Order of two Bloch levels at M in a hexagonal lattice with plane group p6mm

A particle in the infinite continuum has H = −∇² + V, with

V = −0.8 C₁ + 0.2 C₂
C₁ = cos x + cos y + cos(x − y)
C₂ = cos(3x − 2y) + cos(3x − y) + cos(2x − 3y) + cos(2x + y) + cos(x − 3y) + cos(x + 2y)

The coordinates are the phases bᵢ·r of the cell's reciprocal basis, so ∇² = ∂x² + ∂x∂y + ∂y², with energies in units of ħ²b₁²/2m. Reciprocal vectors G = (h, j) have integer entries, and |G|² = h² + hj + j².

At Bloch vector k = (1/2, 0), sector A is even under (x, y) → (−x, −x + y) and (x, x − y). Sector B is odd under (−x, −x + y) and (−x, −y). Bound their lowest levels, E_A and E_B, and Δ = E_B − E_A.

Bounds are rounded outwards (lower ones down, upper ones up). Percentages, and bounds on Δ for this V, come from the printed numbers.

Term by term V ≥ −(0.8×3 + 0.2×6) = −3.6, and subdividing the cell proves V ≥ v = −2.02.

Sector A has symmetrized waves of kinetic energy 0.25, 0.75, 1.75, …, of which 14 are needed.

function | kinetic energy t | mean square
f₁ = cos(x/2) | 0.25 | 1/2
f₂ = cos(x/2 − y) | 0.75 | 1/2
f₃ = cos(3x/2 − y) + cos(x/2 + y) | 1.75 | 1
f₄ = cos(3x/2) | 2.25 | 1/2
f₅ = cos(3x/2 − 2y) + cos(x/2 − 2y) | 3.25 | 1
f₆ = cos(5x/2 − y) + cos(3x/2 + y) | 4.75 | 1
f₇ = cos(5x/2 − 2y) + cos(x/2 + 2y) | 5.25 | 1
f₈ = cos(5x/2) | 6.25 | 1/2
f₉ = cos(3x/2 − 3y) | 6.75 | 1/2
f₁₀ = cos(5x/2 − 3y) + cos(x/2 − 3y) | 7.75 | 1
f₁₁ = cos(7x/2 − 2y) + cos(3x/2 + 2y) | 9.25 | 1
f₁₂ = cos(7x/2 − y) + cos(5x/2 + y) | 9.75 | 1
f₁₃ = cos(7x/2 − 3y) + cos(x/2 + 3y) | 10.75 | 1
f₁₄ = cos(5x/2 − 4y) + cos(3x/2 − 4y) | 12.25 | 1

C₁f₁ = (1/2) f₁ + f₂ + (1/2) f₃ + (1/2) f₄
C₂f₁ = (1/2) f₆ + (1/2) f₇ + f₉ + (1/2) f₁₀ + (1/2) f₁₁ + (1/2) f₁₂
Vf₁ = −0.4 f₁ − 0.8 f₂ − 0.4 f₃ − 0.4 f₄ + 0.1 f₆ + 0.1 f₇ + 0.2 f₉ + 0.1 f₁₀ + 0.1 f₁₁ + 0.1 f₁₂
C₁f₂ = f₁ + (1/2) f₃ + (1/2) f₅
C₂f₂ = (1/2) f₅ + (1/2) f₆ + f₈ + (1/2) f₁₁ + (1/2) f₁₃ + (1/2) f₁₄
Vf₂ = −0.8 f₁ − 0.4 f₃ − 0.3 f₅ + 0.1 f₆ + 0.2 f₈ + 0.1 f₁₁ + 0.1 f₁₃ + 0.1 f₁₄

So f₁ has energy θ = 0.25 − 0.4 = −0.15, and squared couplings (after normalization) w₂ = 0.8² = 0.64, w₃ = 0.4²×2 = 0.32, w₄ = 0.4² = 0.16, w₆ = 0.1²×2 = 0.02, w₇ = 0.1²×2 = 0.02, w₉ = 0.2² = 0.04, w₁₀ = 0.1²×2 = 0.02, w₁₁ = 0.1²×2 = 0.02 and w₁₂ = 0.1²×2 = 0.02. Orthogonal to f₁ and f₂, H ≥ t + v ≥ 1.75 − 2.02 = −0.27. So E = −1.33 is a lower bound if the Schur complement of H − E on f₁ and f₂ is nonnegative. Each other function lowers that by at most the product of its couplings over t + v − E, which leaves 1/2 × [[a, b], [b, c]], with
a = 1.18 − 0.32/1.06 − 0.16/1.56 − 0.02/4.06 − 0.02/4.56 − 0.04/6.06 − 0.02/7.06 − 0.02/8.56 − 0.02/9.06 ≥ 0.752
c = 2.08 − 0.32/1.06 − 0.18/2.56 − 0.02/4.06 − 0.04/5.56 − 0.02/8.56 − 0.02/10.06 − 0.02/11.56 ≥ 1.689
|b| = |−0.8 − 0.32/1.06 − 0.02/4.06 − 0.02/8.56| ≤ 1.11
As a > 0 and ac ≥ b², E_A ≥ −1.33. From above, f₁ + u f₂ has energy (−0.15 − 1.6 u + 0.75 u²)/(1 + u²), and u = 0.58 gives E_A ≤ −0.61.

Sector B starts at t = 0.25, 1.75, 2.25, …, of which 14 are needed.

function | t | mean square
g₁ = sin(x/2) | 0.25 | 1/2
g₂ = sin(3x/2 − y) + sin(x/2 + y) | 1.75 | 1
g₃ = sin(3x/2) | 2.25 | 1/2
g₄ = sin(3x/2 − 2y) − sin(x/2 − 2y) | 3.25 | 1
g₅ = sin(5x/2 − y) + sin(3x/2 + y) | 4.75 | 1
g₆ = sin(5x/2 − 2y) + sin(x/2 + 2y) | 5.25 | 1
g₇ = sin(5x/2 − 3y) − sin(x/2 − 3y) | 7.75 | 1
g₈ = sin(7x/2 − 2y) + sin(3x/2 + 2y) | 9.25 | 1
g₉ = sin(7x/2 − y) + sin(5x/2 + y) | 9.75 | 1
g₁₀ = sin(7x/2) | 12.25 | 1/2
g₁₁ = sin(5x/2 − 4y) − sin(3x/2 − 4y) | 12.25 | 1
g₁₂ = sin(7x/2 − 4y) − sin(x/2 − 4y) | 14.25 | 1
g₁₃ = sin(9x/2 − 2y) + sin(5x/2 + 2y) | 15.25 | 1
g₁₄ = sin(9x/2 − 3y) + sin(3x/2 + 3y) | 15.75 | 1

C₁g₁ = −(1/2) g₁ + (1/2) g₂ + (1/2) g₃
C₂g₁ = −(1/2) g₅ − (1/2) g₆ + (1/2) g₇ + (1/2) g₈ + (1/2) g₉
Vg₁ = 0.4 g₁ − 0.4 g₂ − 0.4 g₃ − 0.1 g₅ − 0.1 g₆ + 0.1 g₇ + 0.1 g₈ + 0.1 g₉
C₁g₂ = g₁ + g₃ + (1/2) g₄ + (1/2) g₅ + (1/2) g₆
C₂g₂ = −(1/2) g₂ − g₃ + (1/2) g₄ − (1/2) g₇ + (1/2) g₉ + g₁₀ + (1/2) g₁₁ + (1/2) g₁₂ + (1/2) g₁₃ + (1/2) g₁₄
Vg₂ = −0.8 g₁ − 0.1 g₂ − g₃ − 0.3 g₄ − 0.4 g₅ − 0.4 g₆ − 0.1 g₇ + 0.1 g₉ + 0.2 g₁₀ + 0.1 g₁₁ + 0.1 g₁₂ + 0.1 g₁₃ + 0.1 g₁₄

Here θ = 0.25 + 0.4 = 0.65, and w₂ = 0.4²×2 = 0.32, w₃ = 0.4² = 0.16, w₅ = 0.1²×2 = 0.02, w₆ = 0.1²×2 = 0.02, w₇ = 0.1²×2 = 0.02, w₈ = 0.1²×2 = 0.02 and w₉ = 0.1²×2 = 0.02. Keeping g₁ and g₂, with E = −0.46 below 2.25 − 2.02:
a = 1.11 − 0.16/0.69 − 0.02/3.19 − 0.02/3.69 − 0.02/6.19 − 0.02/7.69 − 0.02/8.19 ≥ 0.858
c = 4.22 − 1/0.69 − 0.18/1.69 − 0.32/3.19 − 0.32/3.69 − 0.02/6.19 − 0.02/8.19 − 0.06/10.69 − 0.02/12.69 − 0.02/13.69 − 0.02/14.19 ≥ 2.461
|b| = |−0.8 − 0.4/0.69 − 0.08/3.19 − 0.08/3.69 + 0.02/6.19 − 0.02/8.19| ≤ 1.426
As a > 0 and ac ≥ b², E_B ≥ −0.46. From above, g₁ + u g₂ has energy (0.65 − 1.6 u + 3.3 u²)/(1 + 2 u²), and u = 0.32 gives E_B ≤ 0.40.

So far 0.15 ≤ Δ ≤ 1.73, which already puts A lower. Now let P project on a sector's n functions of least kinetic energy, listed above or not. Ritz's upper bound ignores the rest. Schur's lower bound keeps the couplings to them, but lowers V to −2.02 among them. Aronszajn's lowers W = V + 2.02 ≥ 0 to WP(PWP)⁻¹PW, and also bounds the second level, which Temple's inequality needs.

sector | n | Ritz (upper) | Schur | Aronszajn | Temple | (upper − best lower)/splitting | time
A | 1 | −0.15 | −1.77 | −1.40 | no bound | 123% | 3 ms
A | 3 | −0.84 | −1.06 | −1.00 | −1.17 | 16% | 3 ms
A | 7 | −0.926 | −0.942 | −0.941 | −0.988 | 1.5% | 3 ms
A | 16 | −0.93885 | −0.93931 | −0.93929 | −0.94223 | 0.043% | 3 ms
A | 36 | −0.93926417 | −0.93926446 | −0.93926446 | −0.93926940 | 2.9×10⁻⁵% | 5 ms
B | 1 | 0.65 | −0.59 | −0.46 | no bound | 110% | 2 ms
B | 3 | 0.18 | 0.00 | 0.04 | −0.28 | 14% | 2 ms
B | 7 | 0.0777 | 0.0731 | 0.0733 | 0.0469 | 0.43% | 2 ms
B | 16 | 0.07408 | 0.07354 | 0.07357 | 0.06850 | 0.050% | 2 ms
B | 36 | 0.07360170 | 0.07360153 | 0.07360154 | 0.07359726 | 1.6×10⁻⁵% | 3 ms

Hence 1.01286571 ≤ Δ ≤ 1.01286616, and A is lower. Among all the levels at this k (uncertified), E_A is band 1 and E_B is band 2.

First-order perturbation theory gives Δ = 0.8. Second order gives −0.15 − 0.64/0.5 − 0.32/1.5 − 0.16/2 − 0.02/4.5 − 0.02/5 − 0.04/6.5 − 0.02/7.5 − 0.02/9 − 0.02/9.5 ≈ −1.745 for A, which is provably too low, by about 80% of |Δ|. For B it gives 0.65 − 0.32/1.5 − 0.16/2 − 0.02/4.5 − 0.02/5 − 0.02/7.5 − 0.02/9 − 0.02/9.5 ≈ 0.341, which is provably too high, by about 26% of |Δ|.

By Hellmann–Feynman, ⟨C⟩ is a level's slope in that term's amplitude. The means in the converged states are uncertified, and the last column is proved.

term | mean in f₁ | in state A | in g₁ | in state B | Δ without the term
C₁ | 1/2 | 1.89 | −1/2 | 0.96 | [0.00567, 0.00568]
C₂ | 0 | 0.02 | 0 | −0.63 | [1.16, 1.17]